⁹Be in the p3/2–p1/2 shell model with a Gaussian force

⁹Be is modelled as two protons and three neutrons outside an inert ⁴He core, in the finite basis of the orbits 0p3/2 and 0p1/2 at ε = 0 and 3 MeV. They interact only through the force v exp(−r₁₂²/b²), for oscillator orbitals of length b, with v = −30, −30, 6 and 6 MeV in triplet-even, singlet-even, triplet-odd and singlet-odd states. Bound the ground-state energy E, the lowest of 62 levels.

Bounds are rounded outwards (lower ones down, upper ones up). Gaps come from the printed numbers, and each set of other percentages is rounded to sum to 100%, counting any unlisted rest.

Diagonal elements of the interaction V, in MeV:
p3/2–p3/2, J = 0…3: −3.29, −1.92, −0.81, −3.21
p3/2–p1/2, J = 1, 2: −3.55, −3.21 (T = 0) and 0.38, −2.01 (T = 1)
p1/2–p1/2, J = 0, 1: −1.45, −2.48
Between J = 0 pairs in p3/2, p1/2, V ≈ [−3.29, −2.60; −2.60, −1.45].

Average over all determinants of protons (p3/2)², neutrons (p3/2)³. Pair counts times means of the unrounded V, isospin 0 then 1, are 3.75·(−2.823) + 6.25·(−1.226) for p3/2–p3/2. With Σε = 0, this centroid gives E ≤ −18.24.

H is the sum over 10 pairs of V + (ε₁ + ε₂)/4, whose lowest eigenvalues, with their (J, T), are at least −4.714 (0, 1), −4.663 (1, 0), −3.208 (3, 0) and −2.745 (2, 1). So E ≥ 10·(−4.714) ≥ −47.14. By Sasaki's bound one pair state holds at most (5 − 1)/2 = 2 pairs, so filling the multiplets gives E ≥ 6·(−4.714) + 4·(−4.663) ≥ −46.94.

Minimizing ⟨H⟩ over two-body density matrices that obey necessary conditions gives a lower bound. Coupled to good angular momentum, the matrix has 15 entries, with ⟨T²⟩ ≥ 3/4. D, Q and G require ⟨O†O⟩ ≥ 0 for O = aa, a†a† and a†a, and T1 and T2 require ⟨O†O + OO†⟩ ≥ 0 for a†a†a† and a†a†a, in blocks labelled by the rank and isospin of O. Where a row's optimum clearly violates a block not yet imposed, one is named.
conditions | blocks, largest size | E ≥ | gap | violated eigenvalue | time
D | 6, 3 | −47.14 | 283% | G(1, 0): −1.4 | 10 ms
DQ | 12, 3 | −47.14 | 283% | G(1, 0): −1.4 | 20 ms
DG | 14, 4 | −29.42 | 48% | T1(1/2, 1/2): −0.12 | 20 ms
DQG | 20, 4 | −29.42 | 48% | T1(1/2, 1/2): −0.12 | 20 ms
+T1 | 27, 5 | −27.23 | 19% | T2(3/2, 1/2): −0.052 | 30 ms
+T2 | 36, 17 | −27.07 | 17% | – | 50 ms
From above, Hartree–Fock (50 ms) gives −23.93 and diagonalization (62 states, 10 ms) gives −25.79. So −27.07 ≤ E ≤ −25.79 MeV, with the lower bound from the +T2 row, whose own certificate isn't printed. Gaps to that upper bound are shares of 7.55 MeV, the trial state's gain below the centroid.

In the trial state, the DQG certificate's squares make up its gap of 3.63 MeV (G 100%, D under 1%). Of its 8 G blocks, these matter most. Listed, from unrounded values, are the lowest eigenvalue at the DQ optimum, the MeV lost if the block is dropped, its squares' value in the trial state, and the main transitions in its leading square.
block | eigenvalue | loss | value | transitions
(1, 0) | −1.44 | 8.0 | 1.48 | 48% p1/2→p3/2, 29% p3/2→p3/2, 15% p3/2→p1/2
(1, 1) | −0.16 | 1.2 | 1.97 | 45% p1/2→p3/2, 36% p3/2→p3/2, 15% p3/2→p1/2
(2, 0) | −1.11 | 0.077 | 0.11 | 68% p1/2→p3/2, 32% p3/2→p1/2
(0, 1) | 0.67 | 0.021 | 0.04 | 83% p1/2→p1/2, 17% p3/2→p3/2

The orbits' occupations (uncertified), and the number of pairs in the fullest J = 0 isotriplet, with I the total spin:
optimum | p3/2 | p1/2 | pairs | ⟨I²⟩
DQ | 3.85 | 1.15 | 10.00 | −45.9
DQG | 4.12 | 0.88 | 2.46 | 0.0
+T1 | 4.61 | 0.39 | 1.85 | 0.1
+T2 | 4.50 | 0.50 | 1.89 | 0.1
Hartree–Fock | 4.28 | 0.72 | 1.10 | 8.8
diagonalization | 4.32 | 0.68 | 1.58 | 3.8
The +T2 optimum is still no state, as an odd number of nucleons has ⟨I²⟩ ≥ 3/4.

With ⟨H⟩ ≤ −25.78 (just above the upper bound) added, the last rung proves that the lowest state has, on average, 3.76 to 4.86 nucleons in p3/2 and 0.14 to 1.24 in p1/2. So p3/2 holds at least 0.14 fewer than the 5 of simple filling.